The vorticity at which a superconducting ring nucleates in a non-uniform field

The linearized Ginzburg–Landau operator H = (−i∇ − A)² acts on the continuum ring 2/3 < r < 1, with ∂ψ/∂r = 0 at r = 2/3 and ∂ψ/∂r = 0 at r = 1. The field is B = −2 + 4r², in the hole too, plus a line of 0.25 flux quanta at the centre, so A_φ = 0.25/r − r + r³. Which angular factor e^(imφ) has the lowest level E, and what is E?

Bounds are rounded outwards (lower ones down, upper ones up). Gaps come from the printed numbers.

The enclosed flux is Φ = 0.25 − r² + r⁴ quanta, and sector m has the potential (m − Φ)²/r². Since 0 ≤ Φ ≤ 0.25, any m < 0 or m > 1 has a higher potential everywhere than the nearer of those two, and can't be lowest. Put r = 2/3 + (1/3)x and call the radial function f(x). For f > 0 obeying the boundary conditions, a sector's lowest level lies within the range of Hf/f (Barta). When its numerator and denominator are expanded in x^j(1 − x)^(n − j), with n the larger degree, Hf/f is a weighted mean of the ratios of their coefficients. Numerical solutions suggest separating the sectors at 0.8.

m = 0: Hf = [−(419904 + 419904x + 104976x²)f″ − (209952 + 104976x)f′ + (1 − 32x + 376x² − 1856x³ + 2584x⁴ + 3712x⁵ + 1504x⁶ + 256x⁷ + 16x⁸)f]/(46656 + 46656x + 11664x²), with f′(1) = 0 and f′(0) = 0.
  f = 1, f′ = 0,
  Hf/f = (1 − 32x + 376x² − 1856x³ + 2584x⁴ + 3712x⁵ + 1504x⁶ + 256x⁷ + 16x⁸)/(46656 + 46656x + 11664x²).
The ratios are 1/46656 ≈ 2e-5, −24/419904 ≈ −6e-5, 180/1644624 ≈ 1e-4, −216/3662496 ≈ −6e-5, −2106/5073840 ≈ −4e-4, 1944/4478976 ≈ 4e-4, 14580/2461104 ≈ 0.01, 17496/769824 ≈ 0.02, 6561/104976 ≈ 0.06, all below 0.8.

m = 1: Hf = [−(419904 + 419904x + 104976x²)f″ − (209952 + 104976x)f′ + (104329 + 10336x − 38504x² − 22592x³ − 8x⁴ + 3712x⁵ + 1504x⁶ + 256x⁷ + 16x⁸)f]/(46656 + 46656x + 11664x²).
  f = 40 + 3x² − 2x³, f′ = 6x − 6x²,
  Hf/f = (1653736 + 1673152x + 3811675x² + 808238x³ − 136504x⁴ + 157712x⁵ + 105320x⁶ + 21392x⁷ − 2272x⁸ − 2240x⁹ − 464x¹⁰ − 32x¹¹)/(1866240 + 1866240x + 606528x² + 46656x³ − 58320x⁴ − 23328x⁵).
The ratios are 1653736/1866240 ≈ 0.89, 19864248/22394880 ≈ 0.89, 111498675/121912128 ≈ 0.91, 383271593/397415808 ≈ 0.96, 890060820/861957936 ≈ 1.03, 1457401500/1305936432 ≈ 1.12, 1709377722/1410165936 ≈ 1.21, 1432078542/1085066928 ≈ 1.32, 838599804/582931728 ≈ 1.44, 326769876/208190736 ≈ 1.57, 76284747/44474832 ≈ 1.72, 8089713/4304016 ≈ 1.88, all above 0.8.

So the ground state has m = 0. Polynomials fitted to flatten Hf/f about the numerical energies, checked exactly, for it and for m = 1, which lies about 1.28 higher:
degree | E ≥ | E ≤ | m = 1 level ≥ | ≤ | E's gap/splitting | seconds
3 | 0.002 | 0.037 | 1.24 | 1.40 | 0.027 | 0.01
4 | 0.007 | 0.019 | 1.285 | 1.307 | 0.0094 | 0.01
6 | 0.012329 | 0.012376 | 1.29498 | 1.29553 | 3.7e-5 | 0.02
8 | 0.01235202 | 0.01235251 | 1.295245 | 1.295257 | 3.8e-7 | 0.02

The candidate sectors' lowest levels are about 0.012 (m = 0) and 1.295 (m = 1).

The lowest sector as B is scaled, with the flux line fixed:
factor | m | lower | upper
0.3 | 0 | 0.0549 | 0.0550
0.55 | 0 | 0.0329 | 0.0330
0.85 | 0 | 0.0165 | 0.0166
1 | 0 | 0.0123 | 0.0124
1.1 | 0 | 0.0110 | 0.0111
So E is lower at factor 0.55 than at 0.3, although the field is stronger.